37 electrons with spin and two valleys in a two-dimensional parabolic dot

N = 37 electrons with spin and two valleys have H = Σ½(pᵢ² + rᵢ²) + ΣV(rᵢⱼ) on ℝ², in oscillator units, with V = 2/r for each of 666 pair distances r. E is the ground-state energy.

Bounds are rounded outwards (lower ones down, upper ones up). Gaps come from the printed numbers.

Filling shells gives 4 × 1 + 8 × 2 + 12 × 3 + 13 × 4 = 108 for V = 0, of which 107 is internal. Keeping fractions x of the internal kinetic energy and y of the trap leaves 107√(xy).

Tangent: convexity in r² gives 1/r ≥ 3/(2 × 4.35) − r²/(2 × 4.35³). Over 666 pairs that uses 37 × 2/4.35³ = 0.89901 of the trap, so E ≥ 1 + 107√0.10099 + 1998/4.35, at least 494.31.

Pairs: give them 0.8 of the kinetic energy and 0.98 of the trap, as 1.6p²/37 + 0.98r²/74 + 2/r each. Its levels are certified to be at least 0.7510 if even and 0.7535 if odd, and the Young diagram [4⁹,1] allows the most even pairs, (666 − 99)/2 = 283.5. So E ≥ 1 + 107√(0.2 × 0.02) + 283.5 × 0.7510 + 382.5 × 0.7535 ≥ 508.88. Giving them everything, as Hall and Post do, yields 509.14, which is better.

Onsager: centre a countercharge 37 on the centre of mass, ρ = 0, with surface density ∝ √(5.75² − ρ²). In the plane its potential is at least 27.75π(1 − ρ²/66.125)/5.75, and its self-energy is 410.7π/5.75. Spreading each electron on a sphere of radius 5.75/√111 costs at most √111/5.75. As field energy is positive, ΣV + 0.91715 × ½Σρᵢ² ≥ 2 × (336.588 − 67.795) up to rounding, so E ≥ 1 + 107√0.08285 + 537.586, at least 569.38.

From above, average the C(16, 13) determinants of least quanta at internal frequency Ω. By relative quanta q, with 1/r in units of √(πΩ/2):
q | pairs | ⟨1/r⟩ | product
0 | 873/8 | 1 | 109.125
1 | 6545/32 | 1/2 | 102.266
2 | 3573/32 | 1/2 | 55.828
3 | 2189/16 | 3/8 | 51.305
4 | 843/16 | 3/8 | 19.758
5 | 1365/32 | 5/16 | 13.330
6 | 273/32 | 5/16 | 2.666
The sum is 354.278, so the energy is 1 + 53.5(Ω + 1/Ω) + 888.043√Ω, and Ω = 0.23 gives E ≤ 671.81.

Relative to the shift 671.81 − 108, the gaps are 31% for the tangent, 29% for pairs and 18% for Onsager, so 569.38 ≤ E ≤ 671.81.

For other N:
N | free | tangent point | tangent bound | radius | Onsager | Ω | upper
18 | 38 | 3.45 | 147.03 | 4.6 | 155.90 | 0.27 | 198.79
36 | 104 | 4.3 | 472.18 | 5.7 | 542.44 | 0.24 | 641.57
38 | 112 | 4.4 | 516.76 | 5.8 | 596.85 | 0.23 | 702.50
74 | 304 | 5.45 | 1576.50 | 7.15 | 1923.02 | 0.21 | 2157.46